Delsarte–Yudin and Cohn–Woo three-point bounds for 35 axes on ℝP⁶ with the Riesz repulsion 1/r^(3/2)

N = 35 undirected axes in ℝ⁷ act as classical particles. Two at an angle θ have the distance r = sin θ. The energy E sums 1/r^(3/2) over all 595 pairs, and E₀ is its minimum.

Bounds are rounded outwards (lower ones down, upper ones up). The percentages that pairs and triples leave or close come from the printed bounds.

With t = cos²θ, a pair has f(t) = 1/(1 − t)^(3/4). The zonal polynomials of ℝP⁶ are P₁ = (7t − 1)/6, P₂ = (33t² − 18t + 1)/16, P₃ = (143t³ − 143t² + 33t − 1)/32, P₄ = (4199t⁴ − 6188t³ + 2730t² − 364t + 7)/384, … By the addition theorem, each structure factor S_k = 1 + (2/35) Σ_pairs P_k(t) is a sum of squares. For h = Σ c_k P_k,
E = 612.5 c₀ − 17.5 h(1) + Σ_pairs (f − h) + 17.5 Σ_(k≥1) c_k S_k,
so E₀ ≥ 612.5 c₀ − 17.5 h(1) if h ≤ f and c₁, c₂, … ≥ 0.

Where should h touch f? The uniform moments are ⟨t^j⟩ = 1/7, 1/21, 5/231, … If S₁ to S_m vanished, a particle's 34 partners would have Σ t^j = 35⟨t^j⟩ − 1 = 4, 2/3, −8/33, … up to j = m. Rule m, the Gauss or Radau quadrature for these sums, puts w partners at each root t of a polynomial. As f's derivatives are nonnegative, its Hermite interpolant there is an h ≤ f. Each has c_k ≥ 0, and proves E₀ ≥ 17.5 Σ w f. The last column is the rule's own 1 + Σ w P_(m+1)(t), which no real configuration can make negative. All entries are calculated from the unrounded t and w.
m | polynomial | t (w) | f(t) | lower bound | S_(m+1)
1 | 17t − 2 | 2/17 (34) | 1.098 | 653.55 | −0.40
2 | t(6t − 1) | 0 (10), 1/6 (24) | 1.000, 1.147 | 656.543 | 1.6
At m = 3, 33t² + 54t − 7 has a root outside (0, 1). Rule 2 has S₄ = 0.98, S₅ = 0.72, S₆ = 1.3, S₇ = 0.80, S₈ = 1.1, and nothing negative up to k = 14, so by duality those degrees add nothing.

For an explicit h of degree 2, round the nodes to 0, 0.15, 0.15 (doubled where h is tangent). Calculated unrounded and shown to 6 decimals, f's divided differences are
order 0: 1, 1.129629, 1.129629
order 1: 0.864193, 0.996731
order 2: 0.88359
h = 1 + 0.864193t + 0.88359t(t − 0.15)
= 1 + 0.731654t + 0.88359t²
= 1.146598 + 1.040239 P₁ + 0.428407 P₂.
Here f − h = t(t − 0.15)² f⁽³⁾(ξ)/6 ≥ 0, h(1) = 2.61524 and E₀ ≥ 656.52.

Could real particles follow rule 2? Call its shells A, B. The polynomials ℓ_a = Σ ℓ_ak P_k that are 1 on shell a and 0 on the others are 0.1429 − 5.1429 P₁, 0.8571 + 5.1429 P₁. Sums of their products would be uniform averages, so a pair in shell c, at t, would carry 35 Σ ℓ_ak ℓ_bk P_k(t)/n_k − ℓ_a(1)δ_bc − ℓ_b(1)δ_ac triangles with the other sides a and b, where n_k = 1, 27 counts harmonics. The table uses the unrounded t and ℓ.
ab on c | Gram determinant (best signs) | count
AA on A | 1 | 5
AB on A | 0.833 | 4
BB on A | 0.667 | 20
AA on B | 0.833 | 1.667
AB on B | 0.667 | 8.333
BB on B | 0.636 | 14.667
The counts aren't all integers.

For three distinct particles x, y, z let u = x·y, v = x·z, p = y·z − uv and q = (1 − u²)(1 − v²). The zonal polynomials of the azimuths about x become Q₀ = 1, Q₁ = p, Q₂ = (6p² − q)/5, Q₃ = (8p³ − 3pq)/5, Q₄ = (80p⁴ − 48p²q + 3q²)/35, Q₅ = (24p⁵ − 20p³q + 3pq²)/7, … Averaged over triples, for i, j of the parity of k, M_k[i, j] = 33⟨u^i v^j Q_k⟩ + ⟨u^(i+j) (1 − u²)^k⟩ is positive semidefinite, by the same addition theorem, and the Gram determinant requires q ≥ p². A semidefinite program adds this up to total degree D, and interval arithmetic verifies its bound (D = 20 lost precision and is left out).
D | moments | nearest shells t (w) with w > 0.06, uncertified | lower bound | seconds
8 | 14 | 0 (10), 0.17 (24) | no gain | 0.2
12 | 33 | 0 (10), 0.17 (24) | no gain | 0.3
16 | 63 | 0 (10), 0.17 (24) | no gain | 0.8

The best of 1000 numerical descents has, numerically, 35 inequivalent sites, with t from 0 to 0.274. Its verified energy gives 656.543 ≤ E₀ ≤ 656.776. Random positions average 696.48, so the correlation energy (the amount that the upper bound saves) is 39.70. Pairs alone leave 0.59% of the correlation energy. Triples close 0% of that at D = 8, 0% at D = 12 and 0% at D = 16, leaving 0.59%.